Choosing moments to bound the energy of a six-site piece of the triangular lattice in the attractive Hubbard model

The sites, with one orbital each, lie on a triangular grid:

 1   2   3
       4   5
     6

The seven nearest-neighbour bonds are 1–2–3–4–5, 2–4, 3–5 and 4–6. The Hamiltonian is H = −t Σ hᵢⱼ + U Σ nᵢ↑nᵢ↓, where hᵢⱼ = Σσ (c†ᵢσ cⱼσ + h.c.) hops along a bond. Here t = 1 and U = −2, so energies are in units of t.

E₀ is the lowest energy of this finite lattice model with four electrons. Which of 11 families of constraints raise a lower bound on it most?

Bounds are rounded outwards (lower ones down, upper ones up), and in the table of candidates, shares between 1.5% and 2% are rounded down. Unless stated otherwise, gaps and percentages come from the printed numbers.

The one-electron levels are −2.754, −0.773, −0.306, 0.609, 1.329 and 1.894, so four free electrons close a shell below a gap of 0.467, at a total of −7.05. With the interaction, the best determinant found gives E₀ ≤ −8.7000, and a numerical eigenvector of spin 0 over 225 determinants gives E₀ ≤ −8.9848. Their difference, 0.2848, serves as the correlation energy.

A ground state makes the matrix ⟨A†B⟩ positive semidefinite for A, B in any list of operators, and has ⟨A†(Σnᵢ − 4)⟩ = 0, so the least ⟨H⟩ under these conditions is a lower bound. The first list has 1, cᵢσ, nᵢ, nᵢ↑nᵢ↓, cᵢ↑cᵢ↓, the spins Sᵢ and their adjoints. Averaging over spin rotations leaves 117 unknown moments, and the bound is −11.0528, which up to rounding is the free value plus U for two pairs. No state has the optimal moments found. They make site 2 empty, single and double with probabilities p₀ = 0.520, p₁ = 0.000 and p₂ = 0.480, for which Cauchy–Schwarz limits √(⟨h₁₂⟩² + ⟨h₂₃⟩² + ⟨h₂₄⟩²) to √(8p₁)(√p₀ + √p₂) = 0.00, yet they have √(1.733² + 0.792² + 0.556²) = 1.98.

At site 2 the equations of motion are
  [c₂↑, H] = −c₁↑ − c₃↑ − c₄↑ − 2n₂↓c₂↑,
  [n₂↓c₂↑, H] = −2n₂↓c₂↑ − (n₂↓c₁↑ − S⁻₂c₁↓ + c†₁↓c₂↑c₂↓) − (n₂↓c₃↑ − S⁻₂c₃↓ + c†₃↓c₂↑c₂↓) − (n₂↓c₄↑ − S⁻₂c₄↓ + c†₄↓c₂↑c₂↓).
They suggest some of these 11 candidates, each taken together with adjoints, spin-rotated images and i ↔ j:
- Hubbard operators: nᵢ↓cᵢ↑ on the 6 sites
- bond hops: c†ᵢσ cⱼσ′ on the 7 bonds
- bond pairs: cᵢσ cⱼσ′ on the 7 bonds
- spin-dressed electrons: Sᶻᵢcⱼ↑ + S⁻ᵢcⱼ↓ on the 7 bonds
- pair-dressed holes: c†ⱼ↓cᵢ↑cᵢ↓ on the 7 bonds
- electron triples: cᵢ↑cᵢ↓cⱼ↑ on the 7 bonds
- spin twists: Sᵢ×Sⱼ on the 7 bonds
- distant charge dressings: nᵢcₖ↑ on the 6 pairs i, k two bonds apart
- distant hops: c†ᵢσ cₖσ′ on the 6 pairs i, k two bonds apart
- two-site density matrices: ρ ⪰ 0 on the 7 bonds
- three-site density matrices: ρ ⪰ 0 on the 9 connected triples

Each round tries every candidate left. The table gives the share of the remaining gap that it closes, and the best is kept. A row ends when its family is kept. We stop after six rounds. Figures for sets whose bounds aren't printed use unrounded values.

candidate | round 1 | round 2 | round 3 | round 4 | round 5 | round 6
Hubbard operators | 90%
bond hops | 87% | 27% | 60%
bond pairs | 0% | 0% | 14% | 12% | 5% | 4%
spin-dressed electrons | 59% | 46% | 60% | 32% | 29%
pair-dressed holes | 0% | 36% | 54% | 31% | 23% | 28%
electron triples | 0% | 0% | 4% | 5% | 3% | 3%
spin twists | 0% | 0% | 1.7% | 8% | 9% | 5%
distant charge dressings | 0% | 25% | 22% | 13% | 12% | 15%
distant hops | 9% | 0% | 4% | 53%
two-site density matrices | 55% | 16% | 0% | 0% | 0% | 0%
three-site density matrices | 84% | 50%

round | added | moments | largest block | seconds for the kept set | E₀ ≥ | gap/correlation energy
1 | Hubbard operators | 162 | 12 | 0.03 | −9.1941 | 73%
2 | three-site density matrices | 774 | 12 | 0.7 | −9.0893 | 37%
3 | bond hops | 828 | 26 | 0.7 | −9.0264 | 15%
4 | distant hops | 963 | 38 | 1.2 | −9.0044 | 6.9%
5 | spin-dressed electrons | 1011 | 38 | 1.0 | −8.9987 | 4.9%
6 | pair-dressed holes | 1124 | 40 | 1.3 | −8.9948 | 3.5%

The pair-dressed holes work together with the Hubbard operators: they raise the bound by under 0.001 in round 1, but by 0.075 in round 2. Once the Hubbard operators are in, the gain from bond hops falls from 1.799 to 0.056. Leaving one family out of the final set multiplies its gap by 1.79 (Hubbard operators), 2.3 (three-site density matrices), 1.58 (bond hops), 1.39 (distant hops), 1.51 (spin-dressed electrons) and 1.39 (pair-dressed holes).

Here are some uncertified moments of the optima found, beside the trial state's. Spin correlations are left out where the energy needn't fix them yet.

moment | round 1 | round 2 | round 6 | trial state
⟨n₁⟩ | 0.893 | 0.976 | 1.117 | 1.141
⟨n₂⟩ | 0.840 | 0.902 | 0.890 | 0.891
⟨n₃⟩ | 0.571 | 0.529 | 0.525 | 0.524
⟨n₄⟩ | 0.767 | 0.748 | 0.751 | 0.753
⟨n₅⟩ | 0.549 | 0.579 | 0.561 | 0.556
⟨n₆⟩ | 0.380 | 0.266 | 0.157 | 0.134
⟨n₁↑n₁↓⟩ | 0.351 | 0.368 | 0.423 | 0.432
⟨n₂↑n₂↓⟩ | 0.271 | 0.292 | 0.275 | 0.274
⟨n₃↑n₃↓⟩ | 0.142 | 0.112 | 0.105 | 0.103
⟨n₄↑n₄↓⟩ | 0.210 | 0.194 | 0.187 | 0.187
⟨n₅↑n₅↓⟩ | 0.158 | 0.163 | 0.138 | 0.132
⟨n₆↑n₆↓⟩ | 0.142 | 0.083 | 0.032 | 0.021
⟨h₁₂⟩ | 1.378 | 1.466 | 1.555 | 1.577
⟨h₂₃⟩ | 0.773 | 0.774 | 0.693 | 0.680
⟨h₂₄⟩ | 0.693 | 0.686 | 0.645 | 0.636
⟨h₃₄⟩ | 1.093 | 1.131 | 1.188 | 1.200
⟨h₃₅⟩ | 0.934 | 0.889 | 0.904 | 0.909
⟨h₄₅⟩ | 1.015 | 1.086 | 1.122 | 1.135
⟨h₄₆⟩ | 0.760 | 0.635 | 0.566 | 0.550
⟨S₁·S₂⟩ | – | −0.153 | −0.162 | −0.165
⟨S₂·S₃⟩ | – | −0.054 | −0.040 | −0.040
⟨S₂·S₄⟩ | – | −0.041 | −0.036 | −0.036
⟨S₃·S₄⟩ | – | −0.094 | −0.108 | −0.110
⟨S₃·S₅⟩ | – | −0.074 | −0.070 | −0.070
⟨S₄·S₅⟩ | – | −0.091 | −0.096 | −0.098

With the multipliers checked in interval arithmetic, the families kept give −8.9948 ≤ E₀ ≤ −8.9848. For other values of U, here is the bracket with the first list and Hubbard operators, and the share of it that one more family closes.

U | −8 | 1 | 2 | 4 | 8 | 16
E₀ ≤ | −18.081 | −6.393 | −5.940 | −5.407 | −4.888 | −4.478
E₀ ≥ | −18.552 | −6.535 | −6.293 | −6.000 | −5.707 | −5.484
bond hops | 7% | 50% | 45% | 44% | 44% | 42%
bond pairs | 0% | <0.1% | 3% | 4% | 4% | 3%
spin-dressed electrons | 19% | 79% | 75% | 74% | 76% | 77%
pair-dressed holes | 24% | 40% | 31% | 30% | 27% | 18%
electron triples | 0% | 0% | 0% | 0% | 0% | 0%
spin twists | 0% | 0% | 0% | 0% | 0% | 0%
distant charge dressings | 10% | 27% | 16% | 12% | 9% | 7%
distant hops | 0% | 0% | 0.1% | <0.1% | 0.3% | 0.3%
two-site density matrices | 13% | 43% | 43% | 45% | 49% | 48%
three-site density matrices | 53% | 80% | 76% | 75% | 80% | 83%